Frustrating spins 1 on a polyhedron of 4 triangles and 4 quadrilaterals

All 8 sites have spin s = 1. H = Σ J Sᵢ·Sⱼ over 14 bonds:
J = 1 on 1–2, 1–6, 1–7, 2–3, 2–8, 3–4, 3–6, 4–8, 5–8, 6–8, 7–8
J = x on 4–5, 5–6, 6–7
As x rises from 0, bound the first point x* at which the ground state's total spin changes.

Bounds are rounded outwards (lower ones down, upper ones up), and the intercepts and slopes of the states' lines are rounded up. Percentages come from the printed bounds.

Write H = A + xB. For x ≤ 0, Lieb–Mattis applies to the sublattices {1,3,8} and {2,4,5,6,7}, of spins 3×1 = 3 and 5×1 = 5, so S = 2. Let E be the lowest energy with S = 2, and F that of the other 8 sectors. Certified diagonalization (<0.1 s) gives, at x = 0:
S | multiplets | energy ≥ | slope ⟨B⟩ ≤
0 | 91 | −11.807 | −1.487
1 | 232 | −12.667 | 0.312
2 | 280 | −13.702 | 2.774
3 | 238 | −11.809 | 2.695
4 | 154 | −9.154 | 2.687
5 | 76 | −5.656 | 2.749
The 3 sectors left out have energy ≥ −1.215.

Split B into solvable pieces, with S(…) summing spins:
  S₆·S(5,7) ≥ −1×(2 + 1) = −3
  S₄·S₅ ≥ −1×(1 + 1) = −2
So B ≥ −3 − 2 = −5. By Weyl, F ≥ −12.667 − 5x while E's state at x = 0 gives E ≤ −13.701 + 2.774x, so x* ≥ 1.034/7.774 ≥ 0.133.

E and F are concave, so they lie above their chords and below their states' lines ⟨A⟩ + x⟨B⟩. The spin holds while one of E's lines is under F's chords, and has changed once one of F's lines is under E's chords. A coarse scan first finds the spin changed at x = 0.5, so start there.
x = 0.5: E ≥ −12.416 with line −13.498 + 2.165x, and F ≥ −12.738 (S = 1) with line −12.455 − 0.562x.
  −13.498 + 2.165x minus F's chord is −0.831 at 0 and 0.3225 at 0.5, so x* ≥ 0.5×0.831/1.1535 ≥ 0.360.
  −12.455 − 0.562x minus E's chord is 1.247 at 0 and −0.32 at 0.5, so x* ≤ 0.5×1.247/1.567 ≤ 0.398.
x = 0.38: E ≥ −12.695 with line −13.624 + 2.448x, and F ≥ −12.683 (S = 1) with line −12.546 − 0.356x.
  [0, 0.38] is safe: at worst, at 0.38, −12.693 < −12.683.
  −13.624 + 2.448x minus F's chord is −0.01076 at 0.38 and 0.338 at 0.5, so x* ≥ 0.38 + 0.12×0.01076/0.34876 ≥ 0.3837.
  −12.546 − 0.356x minus E's chord is 0.01372 at 0.38 and −0.308 at 0.5, so x* ≤ 0.38 + 0.12×0.01372/0.32172 ≤ 0.3852.
x = 0.386: E ≥ −12.6797 with line −13.6205 + 2.4374x, and F ≥ −12.6845 (S = 1) with line −12.5428 − 0.3667x.
  −13.6205 + 2.4374x minus F's chord is −0.011288 at 0.38 and 0.0048364 at 0.386, so x* ≥ 0.38 + 0.006×0.011288/0.0161244 ≥ 0.3842.
  −12.5428 − 0.3667x minus E's chord is 0.012854 at 0.38 and −0.0046462 at 0.386, so x* ≤ 0.38 + 0.006×0.012854/0.0175002 ≤ 0.3845.

So 0.3842 ≤ x* ≤ 0.3845. The width is 0.078% of the lower end, and Weyl's bound reached 35% of that end. To first order in x, S = 1 would cross at (−12.667 + 13.702)/(2.774 − 0.312) ≈ 0.420. Classical spins start to cant near 0.358. Further diagonalization finds a ground state with S = 1 at x = 0.386 and 0.5; S = 0 at x = 1, 1.5 and 2; S = 1 at x = 3 and 5; S = 2 at x = 10.